The Ising ferromagnet in a field on a two-dimensional net with coordination 6, from its Lee–Yang zeros

The infinite net has sites A, B and C in each cell (r₁,r₂). The bonds are A–A(0,1), A–B, A–B(−1,0), A–C, A–C(−1,−1), B–B(0,1), B–C, B–C(1,0), C–C(0,1) and their translates, where a bare letter means cell 0. Relative to all spins up, each bond of unlike spins has weight u = e^(−2βJ) = 3/5, and each down spin z = e^(−2βh) = 1/4. Bound p = lim (ln Z)/N per site.

Bounds, including that on the zeros' angle, are rounded outwards (lower ones down, upper ones up). Gaps come from the printed numbers.

By Lee and Yang all zeros lie at z = e^(iθ), so p is the mean of g(x) = ½ ln(9/16 + (1/4)x) over x = 2 − 2cos θ in [0, 4], and g's derivatives alternate in sign. The cluster expansion p = Σ bₖzᵏ gives cₖ = ⟨cos kθ⟩ = −k bₖ, and then ⟨x⟩ = 2 − 2c₁, ⟨x²⟩ = 6 − 8c₁ + 2c₂, and so on.

A cell has three sites of coordination 6, nine bonds, two triangles and ten four-rings. Expanding the density of down spins on Weitz's tree of self-avoiding walks gives:
b₁ = u⁶, so c₁ ≈ −0.04666
b₂ = 3u¹⁰ − (7/2)u¹², so c₂ ≈ −0.02104
b₃ = (2/3)u¹² + 13u¹⁴ − 34u¹⁶ + (62/3)u¹⁸, so c₃ ≈ −0.01244
b₄ = (1/3)u¹⁴ + (29/3)u¹⁶ + 49u¹⁸ − (1619/6)u²⁰ + (1084/3)u²² − (603/4)u²⁴, so c₄ ≈ −0.008563
b₅ = 12u¹⁸ + 68u²⁰ + (202/3)u²² − (5386/3)u²⁴ + 4278u²⁶ − (11590/3)u²⁸ + (18503/15)u³⁰, so c₅ ≈ −0.006410
b₆ = (2/3)u¹⁸ + (38/3)u²⁰ + 124u²² + (677/3)u²⁴ − 1017u²⁶ − (56485/6)u²⁸ + (121400/3)u³⁰ − (184283/3)u³² + (125648/3)u³⁴ − (32561/3)u³⁶, so c₆ ≈ −0.005169
The next cₖ are about −0.00431, −0.00369.

For k = 0, 1, …, the moments mₖ = ⟨xᵏ⟩ begin 1, 32708/15625, then about 6.33116, 21.1720, 74.2290, 267.506. The means of (4 − x)xᵏ begin 29792/15625, then about 2.04208, 4.15261, 10.4592, 29.4096. These means, and the rules and series below, use the unrounded cₖ.

A Gauss, Radau or Lobatto rule replaces the spectrum by a few weighted nodes with the same moments up to order K, fixing none, one or both ends of x's range as nodes. The others are the roots of a polynomial that is orthogonal under the weight which vanishes at those ends. The rule integrates a Hermite interpolant of g, whose remainder has one sign, so rules with a node at 0 give lower bounds and the others upper bounds.
K = 1: Lobatto gives 0.4767 g(0) + 0.5233 g(4) ≈ −0.1371 + 0.1168, so p ≥ −0.021.
   Gauss gives g(2.093), so p ≤ 0.042.
K = 2: Radau gives 0.3079 g(0) + 0.6921 g(3.024) ≈ −0.089 + 0.096, so p ≥ 0.007.
   Radau gives 0.65097 g(1.0710) + 0.3490 g(4) ≈ −0.0605 + 0.0779, so p ≤ 0.018.
K = 3: Lobatto gives 0.2256 g(0) + 0.5107 g(2.034) + 0.2637 g(4) ≈ −0.0649 + 0.0175 + 0.0588, so p ≥ 0.0114.
   Gauss, from the roots of x² − 4.0626x + 2.1732, gives 0.47782 g(0.63381) + 0.52218 g(3.4288) ≈ −0.07817 + 0.09150, so p ≤ 0.0134.
K = 4: Radau, from the roots of x² − 5.03786x + 5.12272, gives 0.177264 g(0) + 0.401916 g(1.41336) + 0.42082 g(3.6245) ≈ −0.05100 − 0.01767 + 0.08087, so p ≥ 0.01220.
   Radau, from the roots of x² − 3.058607x + 1.097887, gives 0.37537 g(0.41535) + 0.413582 g(2.64325) + 0.21105 g(4) ≈ −0.076192 + 0.041681 + 0.047094, so p ≤ 0.01259.

Gaps are relative to the last row's midpoint, p ≈ 0.0124.
K | p ≥ | p ≤ | gap/p
5 | 0.012356 | 0.012436 | 0.65%
6 | 0.012387 | 0.012405 | 0.15%
7 | 0.0123943 | 0.0123981 | 0.031%
8 | 0.01239580 | 0.01239663 | 0.0067%
These rules and 8 exact moments took 3 s. Up to K = 1 the lower rules don't beat the trivial p ≥ 0. The cluster expansion begins with about 0.01166 + 0.0006576 + 6.478×10⁻⁵ + 8.363×10⁻⁶ ≈ 0.01239. Over a range of z, until the bounds grow wide, K = 8 gives:
z | p ≥ | p ≤
1/10 | 0.004775 | 0.004776
1/4 | 0.012395 | 0.012397
1/2 | 0.02646 | 0.02688

The magnetization is M = ⟨(15/16)/(9/16 + (1/4)x)⟩. That function's derivatives have the opposite signs, so the K = 8 rules swap sides and give 0.973563 ≤ M ≤ 0.973578. The lowest node of the upper rule for p, x = 0.132, proves that zeros come within 0.366 radians of z = 1.